The vorticity at which a superconducting disc nucleates in a non-uniform field

The linearized Ginzburg–Landau operator H = (−i∇ − A)² − 6r² acts on the continuum disc r < 1, with ∂ψ/∂r = −½ψ at r = 1. The field is B = 12r², plus a line of 0.25 flux quanta at the centre, where ψ vanishes, so A_φ = 0.25/r + 3r³. Which angular factor e^(imφ) has the lowest level E, and what is E?

Bounds are rounded outwards (lower ones down, upper ones up). Gaps come from the printed numbers.

The enclosed flux is Φ = 0.25 + 3r⁴ quanta, and sector m has the potential (m − Φ)²/r² − 6r². Since 0.25 ≤ Φ ≤ 3.25, any m < 0 or m > 4 has a higher potential everywhere than the nearer of those two, and can't be lowest. Put x = r² and write the radial function as r^|m − 0.25| f(x). For f > 0 obeying the boundary conditions, a sector's lowest level lies within the range of Hf/f (Barta). When its numerator and denominator are expanded in x^j(1 − x)^(n − j), with n the larger degree, Hf/f is a weighted mean of the ratios of their coefficients. Numerical solutions suggest separating the sectors at 1.

m = 1: Hf = [−8x f″ − 14f′ − (21x − 18x³)f]/2, with f′(1) = −(5/8)f(1).
  f = 12 + x − 9x² + 4x³, f′ = 1 − 18x + 12x²,
  Hf/f = (−14 + 144x − 381x² + 405x³ − 66x⁴ − 162x⁵ + 72x⁶)/(24 + 2x − 18x² + 8x³).
The ratios are −14/24 ≈ −0.58, 60/146 ≈ 0.41, 129/352 ≈ 0.37, 41/436 ≈ 0.09, 93/296 ≈ 0.31, 33/106 ≈ 0.31, −2/16 ≈ −0.13, all below 1.

m = 0: Hf = [−8x f″ − 10f′ − (9x − 18x³)f]/2, with f′(1) = −(3/8)f(1).
  f = 25 − 6x − 9x² + 6x³, f′ = −6 − 18x + 18x²,
  Hf/f = (60 + 99x − 414x² + 531x³ − 162x⁴ − 162x⁵ + 108x⁶)/(50 − 12x − 18x² + 12x³).
The ratios are 60/50 ≈ 1.20, 459/288 ≈ 1.59, 981/672 ≈ 1.46, 1065/820 ≈ 1.30, 837/558 ≈ 1.50, 306/204 ≈ 1.50, 60/32 ≈ 1.88, all above 1.

m = 2: Hf = [−8x f″ − 22f′ − (33x − 18x³)f]/2, with f′(1) = −(9/8)f(1).
  f = 16 − 3x − 9x² + 4x³, f′ = −3 − 18x + 12x²,
  Hf/f = (66 + 12x − 357x² + 585x³ − 186x⁴ − 162x⁵ + 72x⁶)/(32 − 6x − 18x² + 8x³).
The ratios are 66/32 ≈ 2.06, 408/186 ≈ 2.19, 693/432 ≈ 1.60, 597/516 ≈ 1.16, 537/336 ≈ 1.60, 249/114 ≈ 2.18, 30/16 ≈ 1.88, all above 1.

m = 3: Hf = [−8x f″ − 30f′ − (45x − 18x³)f]/2, with f′(1) = −(13/8)f(1).
  f = 22 − 15x + x², f′ = −15 + 2x,
  Hf/f = (450 − 1066x + 675x² + 351x³ − 270x⁴ + 18x⁵)/(44 − 30x + 2x²).
The ratios are 450/44 ≈ 10.23, 1184/190 ≈ 6.23, 911/322 ≈ 2.83, 480/266 ≈ 1.80, 443/106 ≈ 4.18, 158/16 ≈ 9.88, all above 1.

m = 4: Hf = [−8x f″ − 38f′ − (57x − 18x³)f]/2, with f′(1) = −(17/8)f(1).
  f = 25 − 17x, f′ = −17,
  Hf/f = (646 − 1425x + 969x² + 450x³ − 306x⁴)/(50 − 34x).
The ratios are 646/50 ≈ 12.92, 1159/166 ≈ 6.98, 570/198 ≈ 2.88, 697/98 ≈ 7.11, 334/16 ≈ 20.88, all above 1.

So the ground state has m = 1. Polynomials fitted to flatten Hf/f about the numerical energies, checked exactly, for it and for m = 0, which lies about 1.31 higher:
degree | E ≥ | E ≤ | m = 0 level ≥ | ≤ | E's gap/splitting | seconds
3 | 0.02 | 0.30 | 1.37 | 1.56 | 0.21 | 0.01
4 | 0.10 | 0.23 | 1.449 | 1.505 | 0.099 | 0.02
6 | 0.1633 | 0.1674 | 1.4764 | 1.4794 | 0.0031 | 0.02
8 | 0.165283 | 0.165329 | 1.4778591 | 1.4778676 | 3.5e-5 | 0.03
11 | 0.165306060 | 0.165306099 | 1.4778633998 | 1.4778634070 | 3.0e-8 | 0.05

The candidate sectors' lowest levels are about 1.478 (m = 0), 0.165 (m = 1), 1.759 (m = 2), 5.277 (m = 3) and 10.828 (m = 4).

The lowest sector as B is scaled, with the flux line fixed:
factor | m | lower | upper
0.3 | 0 | −1.0935 | −1.0934
0.55 | 1 | −0.5817 | −0.5816
0.85 | 1 | −0.1980 | −0.1979
1 | 1 | 0.1653 | 0.1654
1.1 | 1 | 0.4645 | 0.4646